A particle in a polyomino of 15 squares with one partition

· · A B C D
E F G H I J
K L M · · ·
N O · · · ·

A to O are unit squares. A wall of zero thickness stands between C and I. Bound the lowest eigenvalue λ of the continuum −∇² in the lettered region, with ψ = 0 on its walls. Is the five-point finite-difference eigenvalue a bound here?

Bounds are rounded outwards (lower ones down, upper ones up). Gaps and percentages come from the printed bounds.

Enlarging the region lowers λ, so the enclosing 6×4 box gives λ ≥ π²(1/36 + 1/16) ≥ 0.8910. Rounding it into a disc of the same area 15 also lowers it (Faber–Krahn), so λ ≥ 2.4048²π/15 ≥ 1.211. Along a wall-to-wall chord of length ℓ, the kinetic energy is at least π²/ℓ² per unit probability. Summed over the axis-parallel chords through a point, 1/ℓ² is 1/36 + 1/9 = 5/36 in E, F and G; 1/16 + 1/9 = 25/144 in A; 1/9 + 1/9 = 2/9 in K, L and M; 1/36 + 1/4 = 5/18 in H and J; 1/16 + 1/4 = 5/16 in B and D; 1/9 + 1/4 = 13/36 in N and O; and no less in C and I. So λ ≥ 5π²/36 ≥ 1.370.

The inscribed 3×2 rectangle EFGKLM gives λ ≤ 13π²/36 ≤ 3.565. A better trial state mixes the normalized ground states of three rectangles, each extended by zero: u₁ on EFGKLM (3×2, level 3.565), u₂ on EFKLNO (2×3, level 3.565) and u₃ on ABGH (2×2, level 4.935). Where they overlap, (∫uᵢuⱼ, ∫∇uᵢ·∇uⱼ) is (0.656, 1.44) for u₁u₂; (0.0593, −0.353) for u₁u₃. These are rounded to the safe side, and ψ = 10u₁ + 9u₂ + 3u₃ has ∫ψ² ≥ 311.638 and ∫|∇ψ|² ≤ 927.7, so λ ≤ 2.977.

Hersch's method gives each shared edge its own number p, and adds p∫ψ² over that edge to the energy on one side and −p∫ψ² on the other, which changes nothing in total. Each square then separates into intervals with these Robin coefficients at their ends (∞ at walls), and λ is at least the lowest square's level. The table gives each interval's two coefficients and its ground state, with rounded constants and coordinates measured within the square, and adds up the exact levels, each rounded down.

square | x ends: ground state | y ends: ground state | level ≥
A | (∞, 0.4): sin(1.79x) | (−1.3, ∞): sinh(0.978(1−y)) | 3.206 − 0.956 = 2.250
B | (−0.4, 2.7): sin(0.822(1−x) + 0.30) | (−0.4, ∞): sin(1.26(1−y)) | 0.676 + 1.598 = 2.274
C | (−2.7, 1.1): cosh(2.71(1−x) + 0.43) | (∞, ∞): sin(πy) | −7.345 + 9.869 = 2.524
D | (−1.1, ∞): sinh(0.553(1−x)) | (0.1, ∞): sin(1.63(1−y)) | −0.307 + 2.663 = 2.356
E | (∞, −0.6): sin(1.05x) | (−0.5, ∞): sin(1.17(1−y)) | 1.108 + 1.358 = 2.466
F | (0.6, −0.2): cos(0.497x − 0.88) | (−0.2, ∞): sin(1.43(1−y)) | 0.246 + 2.050 = 2.296
G | (0.2, 1.1): cos(1.02x − 0.19) | (0.3, 1.3): cos(1.12y − 0.26) | 1.036 + 1.256 = 2.292
H | (−1.1, 2.7): sinh(0.955(1−x) + 0.37) | (∞, 0.4): sin(1.79y) | −0.912 + 3.206 = 2.294
I | (−2.7, 1): cosh(2.71(1−x) + 0.39) | (∞, ∞): sin(πy) | −7.350 + 9.869 = 2.519
J | (−1, ∞): (1−x) | (∞, −0.1): sin(1.50y) | 2.263
K | (∞, −0.5): sin(1.17x) | (0.7, 0.5): cos(1.04y − 0.59) | 1.358 + 1.082 = 2.440
L | (0.5, 0.8): cos(1.08x − 0.44) | (1.3, 0.2): cos(1.07y − 0.88) | 1.155 + 1.140 = 2.295
M | (−0.8, ∞): sin(0.759(1−x)) | (∞, −0.3): sin(1.35y) | 0.576 + 1.829 = 2.405
N | (∞, −0.4): sin(1.26x) | (∞, −0.7): sin(0.921y) | 1.598 + 0.847 = 2.445
O | (0.4, ∞): sin(1.79(1−x)) | (∞, −1.3): sinh(0.978y) | 3.206 − 0.956 = 2.250

Hence λ ≥ 2.250, set by A and O. Subdividing tightens this. Each row below uses the optimal p on its grid for the lower bound, and Rayleigh–Ritz with piecewise biquadratic functions for the upper one. Graded parts grow as 1:3:5:… from both ends.

parts per side | numbers p | functions | lower | upper | gap/upper | time
1 | 19 | 38 | 2.328 | 2.633 | 12% | 8 ms
2 equal | 98 | 196 | 2.469 | 2.609 | 5.4% | 20 ms
4 equal | 436 | 872 | 2.537 | 2.599 | 2.4% | 50 ms
8 equal | 1832 | 3664 | 2.568 | 2.595 | 1.0% | 0.2 s
8 graded | 1832 | 3664 | 2.577 | 2.593 | 0.62% | 0.1 s
16 graded | 7504 | 15008 | 2.5879 | 2.5922 | 0.17% | 0.6 s

The certificate's 2.250 closes 72% of the gap between the chords' 1.370 and the upper bound 2.5922.

On a box, the five-point Laplacian always underestimates λ. On this region it gives, in floating point:

spacing | inner points | eigenvalue | verdict
1/2 | 38 | 2.6721 | too high
1/3 | 102 | 2.6542 | too high
1/4 | 196 | 2.6399 | too high
1/6 | 474 | 2.6233 | too high
1/8 | 872 | 2.6147 | too high
1/12 | 2028 | 2.6061 | too high
1/16 | 3664 | 2.6019 | too high
1/24 | 8376 | 2.5980 | too high

So it is not a lower bound here.